Metropolis dynamics of an Ising chain with a three-spin coupling

Each site of an infinite chain has a spin + or −. A configuration's weight has a factor 3 for each triple of consecutive spins whose product is + and 2 for each pair of equal neighbours. Each site flips at the rate min(1, new weight/old weight). Bound the generator's gap Δ in equilibrium.

All bounds are rounded outwards (lower ones down, upper ones up). The percentage width comes from the printed bounds, as does the percentage after “at least”, which is rounded down.

Minus the generator is H = Σhᵢ, where hᵢ flips site i (the dot), and is a projector times the sum g of its two rates:
context | + → − | − → + | g
++·++ | 1/108 | 1 | 109/108
++·+− −+·++ | 1/12 | 1 | 13/12
++·−+ +−·++ −+·−− −−·+− | 1 | 1/3 | 4/3
++·−− −−·++ | 1/3 | 1 | 4/3
+−·+− −+·−+ | 1 | 1/27 | 28/27
+−·−+ | 1 | 1/12 | 13/12
+−·−− −−·−+ | 1 | 3/4 | 7/4
−+·+− | 3/4 | 1 | 7/4
−−·−− | 4/27 | 1 | 31/27

Path coupling gives Δ ≥ κ if a one-site difference between two copies always heals faster, by κ, than it spreads. It spreads to a neighbour at the difference of that neighbour's two flip rates. The worst contexts, one for each net rate:
context | healing rate | spreading rates at offsets −2,−1,1,2 | net
−−+−·−+−− | 13/12 | 23/27, 2/3, 2/3, 23/27 | −211/108
−−++·++−− | 109/108 | 2/3, 11/12, 11/12, 2/3 | −233/108
−+++·++−− | 109/108 | 2/3, 107/108, 11/12, 2/3 | −241/108
−−+−·+−−− | 28/27 | 23/27, 26/27, 23/27, 2/3 | −62/27
−+++·+++− | 109/108 | 2/3, 107/108, 107/108, 2/3 | −83/36
So it fails.

On 2 free sites (in parentheses) between fixed ones, the slowest blocks of H are
++(++,+−,−+,−−)++: [[2,−1,−1,0], [−108,216,0,−108], [−108,0,216,−108], [0,−36,−36,72]]/108, characteristic polynomial x(x − 2)(162x² − 435x + 113), eigenvalues 0, 0.291, 2, 2.39
++(++,+−,−+,−−)+− (and 1 more with this spectrum): [[10,−9,−1,0], [−108,216,0,−108], [−108,0,216,−108], [0,−36,−4,40]]/108, characteristic polynomial x(x − 2)(1458x² − 3591x + 725), eigenvalues 0, 0.222, 2, 2.24
+−(++,+−,−+,−−)−− (and 1 more with this spectrum): [[216,−108,−108,0], [−36,144,0,−108], [−4,0,20,−16], [0,−81,−108,189]]/108, characteristic polynomial x(324x³ − 1707x² + 2648x − 1085), eigenvalues 0, 0.645, 1.92, 2.70
−+(++,+−,−+,−−)+−: [[18,−9,−9,0], [−108,216,0,−108], [−108,0,216,−108], [0,−4,−4,8]]/108, characteristic polynomial x(x − 2)(162x² − 363x + 41), eigenvalues 0, 0.119, 2, 2.12
−−(++,+−,−+,−−)−−: [[54,−27,−27,0], [−9,13,0,−4], [−9,0,13,−4], [0,−27,−27,54]]/27, eigenvalues 0, 13/27, 2, 67/27

On 3 free sites, the slowest blocks of H are
++(+++,++−,+−+,+−−,−++,−+−,−−+,−−−)+− (and 1 more with this spectrum): [[11,−9,−1,0,−1,0,0,0], [−108,225,0,−108,0,−9,0,0], [−108,0,324,−108,0,0,−108,0], [0,−36,−4,76,0,0,0,−36], [−108,0,0,0,297,−81,−108,0], [0,−108,0,0,−108,324,0,−108], [0,0,−36,0,−36,0,180,−108], [0,0,0,−108,0,−9,−36,153]]/108, eigenvalues 0, 0.192, 0.974, 1.85, 2.10, …
−+(+++,++−,+−+,+−−,−++,−+−,−−+,−−−)+−: [[19,−9,−1,0,−9,0,0,0], [−108,297,0,−108,0,−81,0,0], [−108,0,324,−108,0,0,−108,0], [0,−36,−4,148,0,0,0,−108], [−108,0,0,0,297,−81,−108,0], [0,−108,0,0,−108,324,0,−108], [0,0,−4,0,−36,0,148,−108], [0,0,0,−36,0,−9,−36,81]]/108, eigenvalues 0, 0.171, 1.16, 1.60, 2.01, …

The transfer matrix on ++, +−, −+, −− is [[6,1,0,0], [0,0,1,6], [2,3,0,0], [0,0,3,2]]. From x⁴ − 8x³ + 9x² − 32x + 256 = 0 its top eigenvalue is 6.397, with left vector (1, 0.2495, 0.1986, 0.3404) and right (1, 0.3972, 0.4989, 0.3404). Unrounded, these give P(+++) = 0.714, P(++−) = 0.0473, P(+−+) = 0.0148, P(+−−) = 0.0606, P(−++) = 0.0473, P(−+−) = 0.0282, P(−−+) = 0.0606, P(−−−) = 0.0276, which add up to 1 before rounding.

Upper bounds. A test function Σₓe^(ikx)uₓ gives Δ ≤ f/S, its Dirichlet form over its variance, per site. Below, [w] is 1 where the string w occurs and 0 elsewhere. For u = [+++] at k = 0, f sums probability × rate × |change|² over one direction of each move that contributes: ++(−→+)++ 0.00581 × 1 × 9; ++(−→+)+− 0.00346 × 1 × 4; ++(−→+)−+ 0.0261 × 1/3 × 1; ++(−→+)−− 0.0119 × 1 × 1; −+(−→+)++ 0.00346 × 1 × 4; −+(−→+)+− 0.00206 × 1 × 1; +−(−→+)++ 0.0261 × 1/3 × 1; −−(−→+)++ 0.0119 × 1 × 1. S is the Fourier sum of the covariances at all distances, and both come from unrounded values. The best few distinct bounds from each length of string, with k the best multiple of π/2 or π/3 for each u:
u | mean | covariance at distance 0, 1, … | k | S | f | Δ ≤
spin | 0.673 | 0.547, 0.246, 0.116 | 0 | 1.90 | 0.298 | 0.157
[++] | 0.761 | 0.182, 0.135, 0.0903 | 0 | 0.9557 | 0.1062 | 0.112
[+−] | 0.0754 | 0.0697, −0.00569, −0.000159 | 0 | 0.0918 | 0.0275 | 0.300
[+++] | 0.714 | 0.204, 0.160, 0.118 | 0 | 1.205 | 0.1232 | 0.103
[+−−] | 0.0606 | 0.0569, −0.00367, −0.00367 | 0 | 0.06907 | 0.02233 | 0.324
[++++] | 0.669 | 0.221, 0.180, 0.141, 0.104 | 0 | 1.46 | 0.153 | 0.105
Optimizing u on 3, 4, 5, 7, 9 sites (4, 8, 16, 64, 256 parameters, 0.7 s) gives Δ ≤ 0.0978, 0.0952, 0.0948, 0.0947, 0.0947 at k = 0.

Lower bounds. Let εₘ be the least nonzero level of m consecutive terms with the worst fixed boundary. Terms more than 2 apart commute, so their products are ≥ 0, and ‖h‖ ≤ 7/4. Squaring the block and adding its translates, as Knabe did, then gives Δ ≥ (mεₘ − 2² × 7/4)/(m − 2), which no length below makes positive. More flexibly, a semidefinite program makes Σᵢⱼhᵢhⱼ/(m − |i − j|) − γΣhᵢ/m + Y⊗1 − 1⊗Y ≥ 0 on the block, where Y acts on the excited states of m − 1 terms, within each class of strings that they connect. Over all translates Y cancels and only distant products are missing, so H² ≥ γH and Δ ≥ γ.
m | largest matrix | εₘ ≥ | that boundary | unknowns in Y | γ | seconds
3 | 8 | 0.1713 | −+…+− | 96 | fails (≈ −0.0071) | 0.04
4 | 16 | 0.1655 | −+…+− | 448 | 0.0671 | 0.2
5 | 32 | 0.1199 | −+…+− | 1920 | 0.0893 | 3
6 | 64 | 0.1260 | −+…+− | 7936 | 0.0915 | 92
7 | 128 | 0.1251 | −+…+− | – | not run | 0.1
8 | 256 | 0.1145 | −+…+− | – | not run | 0.5

What mattered at m = 5. Each version of that inequality is limited by a worst block state (uncertified), whose products at distance 0, 1, … add up to about the best γ, in units of its energy.
version | % of its energy in the leading contexts | products by distance | γ
Y = 0 | ++·+−: 17.4, −+·++: 17.4, ++·−+: 11.2, +−·++: 11.2, the rest: 42.8 | 1.204, −1.150, −0.271, 0.013, 0.005 | none
no products beyond distance 2 | ++·++: 17, ++·+−: 12, −+·++: 12, ++·−+: 11, the rest: 48 | 1.2304, −0.7913, −0.4096 | 0.0294
full | ++·++: 41, ++·−+: 13, +−·++: 13, ++·+−: 8, the rest: 25 | 1.1626, −1.0019, −0.0894, 0.0144, 0.0036 | 0.0893

So 0.0915 ≤ Δ ≤ 0.0947, a width of 3.4% of the upper bound. The level ε₈ exceeds Δ by at least 20%.